Ground-state bootstrap of a double well coupled to two harmonic modes

On the whole of ℝ³, with ħ = 1, H = ½(p_x² + p_y² + p_z²) + V and
  V = (x² − 1)² + 0.25(y − x²/4)² + 0.5z² + 0.5x²z².
Bound the ground energy E₀ on both sides.

Bounds, including derived ones, are rounded outwards (lower ones down, upper ones up). Widths, growth factors and percentages come from the printed numbers, and keep two significant digits.

Expanded, V = 1.015625x⁴ + 0.5x²z² − 0.125x²y − 2x² + 0.25y² + 0.5z² + 1. The ground state is invariant under z → −z and x → −x. The partial derivatives of V are
  V_x = 4.0625x³ + xz² − 0.25xy − 4x
  V_y = −0.125x² + 0.5y
  V_z = x²z + z
Stationarity, ⟨[H, O]⟩ = 0, gives
  O = xp_x: ⟨p_x²⟩ = (65⟨x⁴⟩ + 16⟨x²z²⟩ − 4⟨x²y⟩ − 64⟨x²⟩)/16
  O = yp_y: ⟨p_y²⟩ = −0.125⟨x²y⟩ + 0.5⟨y²⟩
  O = zp_z: ⟨p_z²⟩ = ⟨x²z²⟩ + ⟨z²⟩
  O = p_y: −0.125⟨x²⟩ + 0.5⟨y⟩ = 0
So E₀ = ⟨ε⟩, with ε = 3.046875x⁴ + 1.5x²z² − 0.3125x²y − 4x² + 0.5y² + z² + 1.

Every state has ⟨O†O⟩ ≥ 0, and the ground state also has ⟨O†[H, O]⟩ ≥ 0, as O cannot lower its energy. For O = ∂_x + W, with a polynomial W, these are ⟨P⟩ ≥ 0 and ⟨N⟩ ≥ 0, where
  P = xV_x + W² − W_x, N = ½V_xx − 2WV_x + 0.5|∇W|², and likewise in the other variables.

From below:
  O = ∂_x + 0.5x: P₁ = 4.0625x⁴ + x²z² − 0.25x²y − 3.75x² − 0.5
  O = ∂_y + 0.7y − 0.2x²: P₂ = 0.04x⁴ − 0.405x²y + 0.99y² − 0.7
  O = ∂_z + z: P₃ = x²z² + 2z² − 1
  ε − 0.5P₁ − 0.5P₂ − 0.5P₃ = 0.995625x⁴ + 0.5x²z² + 0.015x²y − 2.125x² + 0.005y² + 2.1
This equals 0.92 + 0.5x²z² + vᵀGv, where the positive pivots of G's Gaussian elimination show that it is a sum of squares:
  v = (y, x², 1), G = [0.005, 0.0075, 0; 0.0075, 0.995625, −1.0625; 0, −1.0625, 1.18], pivots ≈ 0.0050, 0.98, 0.033
Hence E₀ ≥ 0.92.

From above:
  O = ∂_x + 2.8x: N₄ = −22.75x⁴ − 5.6x²z² + 1.4x²y + 28.49375x² + 0.5z² − 0.125y + 1.92
  O = ∂_y + 0.7y: N₅ = 0.175x²y − 0.7y² + 0.495
  O = ∂_z + 1.4z: N₆ = −2.8x²z² + 0.5x² − 2.8z² + 1.48
  −ε − 0.134N₄ − 0.718N₅ − 0.382N₆ − 0.034V_y = 0.001625x⁴ + 0.32x²z² − 0.00075x²y − 0.0049125x² + 0.0026y² + 0.0026z² − 0.00025y − 2.17805
This equals −2.19 + 0.0026z² + 0.32x²z² + vᵀGv:
  v = (y, x², 1), G = [0.0026, −0.000375, −0.000125; −0.000375, 0.001625, −0.00245625; −0.000125, −0.00245625, 0.01195], pivots ≈ 0.0026, 0.0016, 0.0080
Hence E₀ ≤ 2.19.

Give weight 1 to x and z and weight 2 to y and each momentum. Both conditions, for all O up to a total weight, and stationarity, for products of two such O, form a semidefinite program in the moments. Its least and greatest ⟨H⟩ bound E₀, and its duals are checked exactly. The width between the bounds is relative to the zero-point energy, E₀ − min V ≈ 1.85.

constraints | free moments | lower | upper | width | seconds
⟨V⟩ with position moments only | 9 | 0 | none | — | 0.05
weight 2, without ⟨O†[H, O]⟩ ≥ 0 | 8 | 0.97 | none | — | 0.06
weight 2 (10 operators) | 8 | 0.97 | 2.18 | 0.65 | 0.1
weight 3 (22 operators) | 21 | 1.819 | 2.05 | 0.12 | 0.1
weight 4 (49 operators) | 41 | 1.845449 | 1.84645 | 5.4×10⁻⁴ | 0.6
weight 5 (91 operators) | 84 | 1.84552604 | 1.84552731 | 6.9×10⁻⁷ | 4
weight 6 (168 operators) | 137 | 1.84552694 | 1.84552695 | 5.4×10⁻⁹ | 36

Trial states give E₀ ≤ 1.8515 (Hartree product) and E₀ ≤ 1.8455299 (24 oscillator states a variable). The bootstrap's upper bound passes the first at weight 4.

With constraints left out at weight 4, each bound's distance from the opposite end of the best interval, [1.84552694, 1.84552695], grows by the factor in brackets:

restriction | lower | upper
momenta appear in no product | 1.812 (×430) | 2.11 (×290)
no product of two momenta | 1.8429 (×34) | 1.881 (×38)
no O above weight 2 mixes three variables | 1.845446 (×1.0) | 1.84650 (×1.1)
⟨O†[H, O]⟩ ≥ 0 only to weight 3, stationarity kept | 1.8410 (×58) | 2.04 (×210)
⟨O†O⟩ only to weight 3 | 1.8422 (×43) | 1.899 (×58)

The same constraints bound other means. The further columns are uncertified.

mean of | certified at weight 4 | a loose optimum at weight 2, without ⟨O†[H, O]⟩ ≥ 0 | Hartree product state
y | [0.13148, 0.13174] | 0.26 | 0.13
x² | [0.5259, 0.5270] | 1.056 | 0.52
y² | [0.72698, 0.72706] | 0.78 | 0.72
z² | [0.41226, 0.41243] | 0.50 | 0.41
x²y² | [0.38775, 0.38856] | not fixed | 0.38
y²z² | [0.29919, 0.29929] | not fixed | 0.29
x²z² | [0.19796, 0.19833] | 0 within 10⁻⁴ | 0.21
x⁴ | [0.6246, 0.6263] | 1.115 | 0.62
p_x² | [0.6103, 0.6129] | 0.24 | 0.61

The loose optimum has ⟨x⁴⟩/⟨x²⟩² = 1.00, as if |x| took a single value, while the true ratio is in [2.248, 2.265]. The covariance of x² and y² is in [0.0045, 0.0063], so they are correlated. A Gaussian with variances 0.41, 0.71 and 0.42, centred at (0, 0.1, 0), gives E₀ ≤ 1.9418, above the best upper bound by 5.2% of the zero-point energy.